Weighted Anderson clusters for a spin-½ Heisenberg strip with four sites, one triangle and one pendant spin per cell

Each cell n ∈ ℤ has spins aₙ, bₙ, cₙ and dₙ of length ½ (ħ = 1), and

H = Σₙ [aₙ·bₙ + aₙ·cₙ + bₙ·cₙ + cₙ·dₙ + cₙ·aₙ₊₁].

Bound the ground-state energy per cell, e, by sharing each coupling among its copies in a finite cluster, equally and then optimally.

Gaps come from the printed, rounded bounds.

If the translates of K add up to H, then e is at least K's lowest level. All bounds are verified and rounded outwards. On the consecutive sites a₁, b₁, c₁, d₁, a₂ (written a₁…a₂), equal shares give

K = a₁·b₁ + a₁·c₁ + b₁·c₁ + c₁·d₁ + c₁·a₂.

The sectors of K begin at −1.75 for total spin ½ (5 multiplets), −1.25 for 3/2 (4) and 1.25 for 5/2 (1). So e ≥ −1.75.

On a₁…b₂, equal shares give

K = (1/2) (a₁·b₁ + a₂·b₂) + a₁·c₁ + b₁·c₁ + c₁·d₁ + c₁·a₂.

The sectors of K begin at −(4 + √7)/4 ≈ −1.6614 for total spin 0 (5 multiplets), −1.639 for 1 (9), −1.266 for 2 (5) and 1.25 for 3 (1). So e ≥ −1.662.

The lowest multiplet has ⟨a₁·b₁⟩ = −0.75 and ⟨a₂·b₂⟩ = −0.63. To first order, moving part of a positive coupling to a copy with a higher mean raises the level. Optimizing and rounding gives

K = 0.477 a₁·b₁ + 0.523 a₂·b₂ + a₁·c₁ + b₁·c₁ + c₁·d₁ + c₁·a₂.

The sectors of K begin at −1.65867 for total spin 0, −1.65902 for 1, −1.267 for 2 and 1.25 for 3. So e ≥ −1.660. This cluster's −1.659 in the table below uses the shares before rounding.

Matrix-product states of bond dimension χ give e ≤ −1.546 (χ = 2), −1.6280 (χ = 4), −1.63217 (χ = 8), −1.63220 (χ = 16) and −1.63221 (χ = 32 to 48). For 14 of the 34 clusters tried, picked by their results, the table has the lower bound with equal shares, that level's total spin, and the bound with optimized shares. A gap is the distance to −1.63221 as a fraction of |e| ≈ 1.63221.

cluster | spins | states | equal shares | total spin | gap | optimized | gap | time
a₁…a₂ | 5 | 32 | −1.75 | ½ | 7.2% | −1.75 | 7.2% | 0.01 s
a₁…b₂ | 6 | 64 | −1.662 | 0 | 1.8% | −1.659 | 1.6% | 0.01 s
a₁…c₂ | 7 | 128 | −1.75 | ½ | 7.2% | −1.6350 | 0.17% | 0.04 s
a₁…d₂ | 8 | 256 | −1.787 | 0 | 9.5% | −1.6350 | 0.17% | 0.04 s
a₁…a₃ | 9 | 512 | −1.691 | ½ | 3.6% | −1.6344 | 0.13% | 0.1 s
b₁…b₃ | 9 | 512 | −1.846 | ½ | 13% | −1.645 | 0.78% | 0.1 s
c₁…c₃ | 9 | 512 | −1.691 | ½ | 3.6% | −1.6340 | 0.11% | 0.1 s
d₁…d₃ | 9 | 512 | −1.787 | ½ | 9.5% | −1.6350 | 0.17% | 0.09 s
b₁…c₃ | 10 | 1024 | −1.720 | 0 | 5.4% | −1.6340 | 0.11% | 0.2 s
a₁…c₃ | 11 | 2048 | −1.702 | ½ | 4.3% | −1.63295 | 0.045% | 0.2 s
c₁…b₄ | 12 | 4096 | −1.651 | 0 | 1.2% | −1.6340 | 0.11% | 0.5 s
d₁…c₄ | 12 | 4096 | −1.702 | degenerate | 4.3% | −1.63295 | 0.045% | 0.5 s
c₁…c₄ | 13 | 8192 | −1.672 | ½ | 2.4% | −1.63284 | 0.039% | 0.9 s
c₁…d₄ | 14 | 16384 | −1.666 | 0 | 2.1% | −1.63284 | 0.039% | 5 s

So −1.63284 ≤ e ≤ −1.63221. The lower bound comes from the row c₁…c₄, by a separate certificate that is not printed. Optimized, a₁…c₂ already beats the −1.651 of twelve spins with equal shares. The cluster b₁…b₃, which cuts a₁·b₁, a₁·c₁ on the left and a₃·c₃, b₃·c₃ on the right, leaves an optimized gap of 0.01279, which is 7.1 times the 0.00179 of c₁…c₃, which cuts a₁·c₁, b₁·c₁ on the left and c₃·d₃, c₃·a₄ on the right.

On c₁…c₄, the rounded shares below, listed from left to right, prove e ≥ −1.63290. This cluster's −1.63284 in the table above uses the shares before rounding. At the optimum, some state of the lowest level gives all copies of a term one mean. The means are uncertified.

term | copies' means at equal shares | new shares | common mean at the optimum | trial state
aₙ·bₙ | −0.66, −0.66, 0.00 | 0.2, 0.51, 0.29 | −0.655 | −0.657
aₙ·cₙ | 0.01, 0.01, 0.00 | 0.23, 0.51, 0.26 | 0.008 | 0.007
bₙ·cₙ | −0.05, −0.05, −0.75 | 0.26, 0.51, 0.23 | −0.051 | −0.048
cₙ·dₙ | −0.66, −0.65, −0.50 | 0, 0.46, 0.54 | −0.648 | −0.650
cₙ·aₙ₊₁ | −0.29, −0.28, −0.50 | 0.08, 0.48, 0.44 | −0.287 | −0.284

Periodic rings have the uncertified energies per cell −1.6335 for 2 cells (below [−1.63284, −1.63221]), −1.632228 for 3 (inside) and −1.632211 for 4 (inside).

With coupling J on cₙ·aₙ₊₁, the cluster a₁…b₂ has these rounded best shares. The upper bounds use χ ≤ 16.

J | equal-share bound | shares of aₙ·bₙ | e ≥ | e ≤
0.25 | −1.5085 | 0.5, 0.5 | −1.5085 | −1.5069
0.5 | −1.5365 | 0.5, 0.5 | −1.5365 | −1.5298
1.5 | −1.875 | 0.44, 0.56 | −1.861 | −1.811
2 | −2.152 | 0.4, 0.6 | −2.117 | −2.051